Delsarte–Yudin bounds for 120 particles on the sphere S⁶ with the long-range repulsion −r^(3/2)

N = 120 classical particles lie on the unit sphere in ℝ⁷, and r is the chord between two. The energy E sums −r^(3/2) over all 7140 pairs, and E₀ is its minimum.

Bounds are rounded outwards (lower ones down, upper ones up). Gaps come from the printed bounds, and shares of the gap are rounded so that they add up.

With t = x·y = 1 − r²/2, a pair has f(t) = −(2 − 2t)^(3/4). The zonal polynomials of S⁶ are P₁ = t, P₂ = (7t² − 1)/6, P₃ = (3t³ − t)/2, P₄ = (33t⁴ − 18t² + 1)/16, P₅ = (143t⁵ − 110t³ + 15t)/48, P₆ = (143t⁶ − 143t⁴ + 33t² − 1)/32, … By the addition theorem, each structure factor S_k = 1 + (1/60) Σ_pairs P_k(t) is a sum of squares. For h = Σ c_k P_k,
E = 7200 c₀ − 60 h(1) + Σ_pairs (f − h) + 60 Σ_(k≥1) c_k S_k,
so E₀ ≥ 7200 c₀ − 60 h(1) if h ≤ f and c₁, c₂, … ≥ 0.

Where should h touch f? The uniform moments are ⟨t^j⟩ = 0, 1/7, 0, 1/21, 0, 5/231, 0, … If S₁ to S_m vanished, a particle's 119 partners would have Σ t^j = 120⟨t^j⟩ − 1 = −1, 113/7, −1, 33/7, −1, 123/77, −1, … up to j = m. Rule m, the Gauss or Radau quadrature for these sums, puts w partners at each root t of a polynomial. As f's derivatives are nonnegative, its Hermite interpolant there is an h ≤ f. Each has c_k ≥ 0, and proves E₀ ≥ 60 Σ w f. The last column is the rule's own 1 + Σ w P_(m+1)(t), which no real configuration can make negative. All entries are calculated from the unrounded t and w.
m | polynomial | t (w) | f(t) | lower bound | S_(m+1)
1 | 119t + 1 | −0.008 (119) | −1.692 | −12084 | −19
2 | (t + 1)(413t − 53) | −1 (14.42), 0.128 (104.58) | −2.828, −1.517 | −11967.2 | −20
3 | 392t² + 21t − 53 | −0.395 (56.53), 0.342 (62.47) | −2.159, −1.229 | −11930.02 | −5.1
4 | (t + 1)(477t² − 64t − 53) | −1 (2.99), −0.273 (66.53), 0.407 (49.48) | −2.828, −2.015, −1.136 | −11926.00 | −4.6
5 | 255t³ + 63t² − 71t − 7 | −0.623 (19.49), −0.094 (63.19), 0.470 (36.33) | −2.418, −1.799, −1.045 | −11924.479 | −0.29
6 | (t + 1)(44t³ + 9t² − 12t − 1) | −1 (0.24), −0.597 (21.11), −0.080 (62.07), 0.473 (35.58) | −2.828, −2.390, −1.782, −1.040 | −11924.440 | 2.6
At m = 7, 11t⁴ + 77t³ + 15t² − 21t − 2 has a root outside (−1, 1). Rule 6 has S₈ = 3.0, S₉ = −0.85, S₁₀ = 0.29, S₁₁ = 1.4, S₁₂ = 1.4.

For an explicit h of degree 5, round the nodes to −0.6, −0.6, −0.1, −0.1, 0.5, 0.5 (doubled where h is tangent). Calculated unrounded and shown to 7 decimals, f's divided differences are
order 0: −2.392558, −2.392558, −1.8064128, −1.8064128, −1, −1
order 1: 1.1215116, 1.1722904, 1.2316451, 1.3440214, 1.5
order 2: 0.1015577, 0.1187094, 0.1872938, 0.2599643
order 3: 0.0343034, 0.0623495, 0.1211176
order 4: 0.0254964, 0.0534256
order 5: 0.0253901
h = −2.392558 + 1.1215116(t + 0.6) + 0.1015577(t + 0.6)² + 0.0343034(t + 0.6)²(t + 0.1) + 0.0254964(t + 0.6)²(t + 0.1)² + 0.0253901(t + 0.6)²(t + 0.1)²(t − 0.5)
= −1.6818093 + 1.2610132t + 0.1560937t² + 0.0677133t³ + 0.0483475t⁴ + 0.0253901t⁵
= −1.657208 + 1.2874312 P₁ + 0.1563986 P₂ + 0.0581628 P₃ + 0.0234412 P₄ + 0.0085225 P₅.
Here f − h = (t + 0.6)²(t + 0.1)²(t − 0.5)² f⁽⁶⁾(ξ)/720 ≥ 0, h(1) = −0.123252 and E₀ ≥ −11924.51.

Rule 6 violates S₉ ≥ 0. Linear programs go further, with h ≤ f proved in interval arithmetic.
degree | k > 6 held at S_k ≈ 0 | nearest shells t (w) with w ≥ 0.01, uncertified | lower bound | next S_k ≤ −0.002 (k ≤ 22) | seconds
9 | 9 | −0.465 (15.72), −0.063 (58.61), 0.476 (35.01) | −11924.424 | S₁₀ = −0.033 | 0.06
10 | 9, 10 | −0.453 (15.35), −0.062 (58.3), 0.476 (34.99) | −11924.424 | – | 0.06

The best of 87 numerical descents has, numerically, 120 inequivalent sites, with t from −0.852 to 0.629. Its verified energy gives −11924.424 ≤ E₀ ≤ −11924.203. Random positions average −11830.46, so the correlation energy (the amount that the upper bound saves) is 93.74. Relative to the correlation energy, the gap is 170% at degree 1, 46% at 2, 6.2% at 3, 1.9% at 4, 0.29% at 5, 0.25% at 6, 0.24% at 9 and 0.24% at 10.

Of the remaining gap of 0.221, Σ (f − h) supplies 70.0% (all shares are uncertified, and from unrounded values). Here the trial's pairs are assigned to the relaxed optimum's nearest shell in t:
r | partners, relaxed | partners, trial | share of gap
1.024 | 35.0 | 36.57 | 52.7%
1.457 | 58.3 | 53.5 | 13.3%
1.705 | 15.3 | 18.63 | 1.5%
1.836 | 10.4 | 10.3 | 2.5%
The S_k supply 30.0%. Forbidding P_k at degree 10 adds the last column to the relative gap. A 0 means zero within the solvers' tolerance.
k | c_k | relaxed S_k | trial S_k | share of gap | loss
1 | 1.29 | 0 | 2.1×10⁻¹¹ | under 0.1% | 4900%
2 | 0.156 | 0 | 4.4×10⁻⁶ | under 0.1% | 145%
3 | 0.0569 | 0 | 0.00018 | 0.3% | 36%
4 | 0.0225 | 0 | 0.0027 | 1.7% | 5.3%
5 | 0.00738 | 0 | 0.028 | 5.6% | 1.4%
6 | 0 | 0.035 | 0.75 | 0% | 0
7 | 0 | 2.8 | 2.3 | 0% | 0
8 | 0 | 2.3 | 1.3 | 0% | 0
9 | 0.00127 | 0 | 0.60 | 20.9% | 0.017%
10 | 6.83×10⁻⁵ | 0 | 0.82 | 1.5% | 6.7×10⁻⁵%

No slack term can exceed the gap, so a ground state has S₁ ≤ 0.221/(60c₁) ≤ 0.0029, or |Σx| ≤ 0.59.